Squares of spin sums for a Heisenberg magnet on a strip of five triangles

Site i has spin sᵢ and spin vector Sᵢ (ħ = 1). Enclose the lowest eigenvalue E₀ of
  (a) H = 3S₁·S₂ + 3S₁·S₃ + 2S₂·S₃ + 2S₂·S₄ + 2S₃·S₄ + S₃·S₅ + S₄·S₅ + S₄·S₆ + 3S₅·S₆ + 2S₅·S₇ + S₆·S₇, with all spins 7/2
  (b) H = S₁·S₂ + S₁·S₃ + 4S₂·S₃ + 3S₂·S₄ + 4S₃·S₄ + 3S₃·S₅ + 4S₄·S₅ + 3S₄·S₆ + 4S₅·S₆ + S₅·S₇ + S₆·S₇, with spin 3/2 on sites 1 and 7; 5/2 on sites 2, 3, 4, 5 and 6

Bounds are rounded outwards (lower ones down, upper ones up). Percentages come from the rounded numbers as printed, and those for product states are rounded up.

(a) Each Sᵢ² is a number, so any diagonal may be added to the matrix of couplings. The diagonal (6, 3, 4, 4, 5, 3, 1) makes it positive semidefinite:
  2H + 6S₁² + 3S₂² + 4S₃² + 4S₄² + 5S₅² + 3S₆² + S₇² = (2S₅ + S₆ + S₇)² + (3/2)(2S₁ + S₂ + S₃)² + (1/2)(S₄ + S₅ + 2S₆)² + (1/2)(2S₃ + S₄ + S₅)² + (1/2)(S₂ + S₃ + 2S₄)² + (S₂ + S₄)².
So E₀ ≥ −[6·(63/4) + 3·(63/4) + 4·(63/4) + 4·(63/4) + 5·(63/4) + 3·(63/4) + 63/4]/2 = −819/4 = −204.75. Not every square can vanish:
  (2S₅ + S₆ + S₇)² ≥ 7. With A = S₅ and B = S₆ + S₇ it equals 2(A + B)² + 2A² − B², which is least when A + B, A and B have the spins 5/2, 7/2 and 6.
  (2S₁ + S₂ + S₃)² ≥ 7. With A = S₁ and B = S₂ + S₃ it equals 2(A + B)² + 2A² − B², which is least when the spins are 5/2, 7/2 and 6.
  (S₄ + S₅ + 2S₆)² ≥ 7. With A = S₄ + S₅ and B = S₆ it equals 2(A + B)² − A² + 2B², which is least when the spins are 5/2, 6 and 7/2.
  (2S₃ + S₄ + S₅)² ≥ 7. With A = S₃ and B = S₄ + S₅ it equals 2(A + B)² + 2A² − B², which is least when the spins are 5/2, 7/2 and 6.
  (S₂ + S₃ + 2S₄)² ≥ 7. With A = S₂ + S₃ and B = S₄ it equals 2(A + B)² − A² + 2B², which is least when the spins are 5/2, 6 and 7/2.
This adds [7 + (3/2)·7 + (1/2)·7 + (1/2)·7 + (1/2)·7]/2, and E₀ ≥ −763/4 = −190.75.

For an upper bound, take coherent spins in a plane, with sites 1 to 7 at 0°, 180°, 180°, 0°, 0°, 180°, 180°. Each bond gives its coupling times sᵢsⱼ times a cosine. Leaving out any zeros, ⟨H⟩ = (147/4)·(−1) + (147/4)·(−1) + 49/2 + (49/2)·(−1) + (49/2)·(−1) + (49/4)·(−1) + 49/4 + (49/4)·(−1) + (147/4)·(−1) + (49/2)·(−1) + 49/4 = −637/4 = −159.25. For classical vectors of lengths sᵢ the same identity gives H ≥ −637/4, so this is a classical ground state.

To do better, take the state with
  S₁ + S₄ (spin 7) and S₂ coupled to spin 7/2 down, with scalar product −28 and ⟨S₁ᶻ⟩ = ⟨S₄ᶻ⟩ = −28/9, ⟨S₂ᶻ⟩ = 49/18
  S₆ + S₇ (spin 7) and S₅ coupled to spin 7/2 up, with scalar product −28 and ⟨S₅ᶻ⟩ = −49/18, ⟨S₆ᶻ⟩ = ⟨S₇ᶻ⟩ = 28/9
  S₃ᶻ = 7/2
In a group of sites at its largest spin p, Sᵢ acts as sᵢ/p times the group's spin, and an inner bond gives sᵢsⱼ. The moments follow from a rule: if spins p and q are coupled to total spin S with Sᶻ = S, the first has the mean z component [S(S+1) + p(p+1) − q(q+1)]/(2S + 2). A bond between separate factors of the state gives ⟨Sᵢᶻ⟩⟨Sⱼᶻ⟩. This gives ⟨H⟩ = 3·(−14) + 3·(−28/9)·(7/2) + 2·(49/18)·(7/2) + 2·(−14) + 2·(7/2)·(−28/9) + (7/2)·(−49/18) + (−28/9)·(−49/18) + (−28/9)·(28/9) + 3·(−14) + 2·(−14) + 49/4 ≤ −173.8765.

Hence −190.75 ≤ E₀ ≤ −173.8765, a gap of 9.7% of the trial energy's depth below the spectrum's mean (at 0).

(b) The diagonal (1, 4, 7, 6, 7, 4, 2) makes the couplings positive semidefinite:
  2H + S₁² + 4S₂² + 7S₃² + 6S₄² + 7S₅² + 4S₆² + 2S₇² = (S₁ + S₂ + S₃)² + 3(S₂ + S₃ + S₄)² + (1/2)(S₅ + S₆ + 2S₇)² + (1/3)(3S₃ + S₄ + 3S₅)² + (1/14)(6S₄ + 7S₅ + 7S₆)² + (2/21)S₄².
So E₀ ≥ −[15/4 + 4·(35/4) + 7·(35/4) + 6·(35/4) + 7·(35/4) + 4·(35/4) + 2·(15/4)]/2 = −1025/8 = −128.125. Also
  (S₁ + S₂ + S₃)² ≥ 3/4, as its spin is at least 1/2.
  (S₂ + S₃ + S₄)² ≥ 3/4, as its spin is at least 1/2.
  (S₅ + S₆ + 2S₇)² ≥ 3. With A = S₅ + S₆ and B = S₇ it equals 2(A + B)² − A² + 2B², which is least when the spins are 1/2, 2 and 3/2.
  (3S₃ + S₄ + 3S₅)² ≥ 23/4. With A = S₃ + S₅ and B = S₄ it equals 3(A + B)² + 6A² − 2B², which is least when the spins are 3/2, 1 and 5/2.
  (6S₄ + 7S₅ + 7S₆)² ≥ 21. With A = S₄ and B = S₅ + S₆ it equals 42(A + B)² − 6A² + 7B², which is least when the spins are 1/2, 5/2 and 2.
  S₄² ≥ 35/4, as its spin is at least 5/2.
This adds [3/4 + 3·(3/4) + (1/2)·3 + (1/3)·(23/4) + (1/14)·21 + (2/21)·(35/4)]/2, and E₀ ≥ −495/4 = −123.75.

For an upper bound, take coherent spins in a plane, with sites 1 to 7 at 0°, 240°, 120°, 0°, 270°, 120°, 0°. Then ⟨H⟩ = (15/4)·(−1/2) + (15/4)·(−1/2) + 25·(−1/2) + (75/4)·(−1/2) + 25·(−1/2) + (75/4)·(−√3/2) + (75/4)·(−1/2) + 25·(−√3/2) + (15/4)·(−1/2) = −395/8 − 175√3/8 ≤ −87.2636. For classical vectors the same identity gives H ≥ −727/8, so no product state is more than 4.2% deeper.

Hence −123.75 ≤ E₀ ≤ −87.2636, a gap of 42% of the trial energy's depth below the spectrum's mean (at 0).